Ground state of 7 particles with the Coulomb repulsion 1/r in a 3D harmonic trap

7 identical classical particles move in 3 dimensions, each with the energy U = ρ²/2 at distance ρ from the centre. Each of the 21 pairs adds v = 1/r, with r the straight-line distance. Enclose the lowest energy E₀ over all configurations.

Bounds are rounded outwards (lower ones down, upper ones up). Gaps come from the printed bounds.

The tangent in r² at r = 1.92 gives v ≥ 0.78125 − 0.070643r² (rounded outwards). As Σ_pairs r² ≤ 7 Σρ², each particle is left with U − 0.494501ρ² ≥ 0, and E₀ ≥ 16.406.

The best of 600 numerical descents (point group D5h), with its particles grouped by ρ, and with distances and energies from the unrounded positions:
particles | ρ | nearest r | ΣU | Σv within
7 | 1.25 to 1.28 | 1.51 to 1.79 | 5.675 | 11.350
The total, verified and rounded up, gives E₀ ≤ 17.025.

Let K(x, x′) = Σ_m K_m(ρ, ρ′) P_m(cos γ), with Legendre polynomials of the angle γ at the centre. If each K_m is a positive semidefinite form in a few functions of ρ, then Σ_ij K, with i = j included, is a sum of squares. Subtracting it and sharing the one-body terms among the pairs gives E₀ ≥ 21 min [v − 2K(x, x′) + W(x) + W(x′)] with W = [U − K(x, x)]/6. With functions adapted to the trial configuration above, a semidefinite program picks K at sampled positions, and the minimum is then bounded rigorously on small cells, and far out by the growth of U. Its dual, the relaxed optimum, is a pair distribution that no configuration need have. The table gives its (uncertified) particle count and mean ρ. Gaps are relative to 7a|v′(a)| = 4.64, with a = 1.51 the median nearest distance.
functions for m = 0, 1, … | relaxed optimum | lower bound | gap | seconds
2 1 | 7 at 1.24 | 16.464 | 12% | 6.6
3 1 1 1 | 7 at 1.23 | 16.861 | 3.5% | 7.2
4 2 1 1 1 | 7 at 1.27 | 16.981 | 0.95% | 6.4
4 3 2 2 1 1 1 | 7 at 1.27 | 16.983 | 0.91% | 6.6
5 3 3 2 2 2 1 1 1 | 7 at 1.27 | 16.983 | 0.91% | 5.9

A harmonic costs nothing on a thin shell where its own sum vanishes. On the trial's largest row, the unrounded angles give Σ_ij P_m(cos γ) = 0, 0.25, 0, 15.02, 12.3, 0.19, 5.64, 11.34 for m = 1 to 8. Of the best kernel's gap of 0.042 (with shares from unrounded values), 48% is the trial's Σ_ij K, led by m = 2 (39%) and m = 7 (9%). Passing from sampled positions to whole cells loses 2%, and the rest is pairs above the minimum.

In all, 16.983 ≤ E₀ ≤ 17.025, a gap of 0.91% against the tangent's 13%.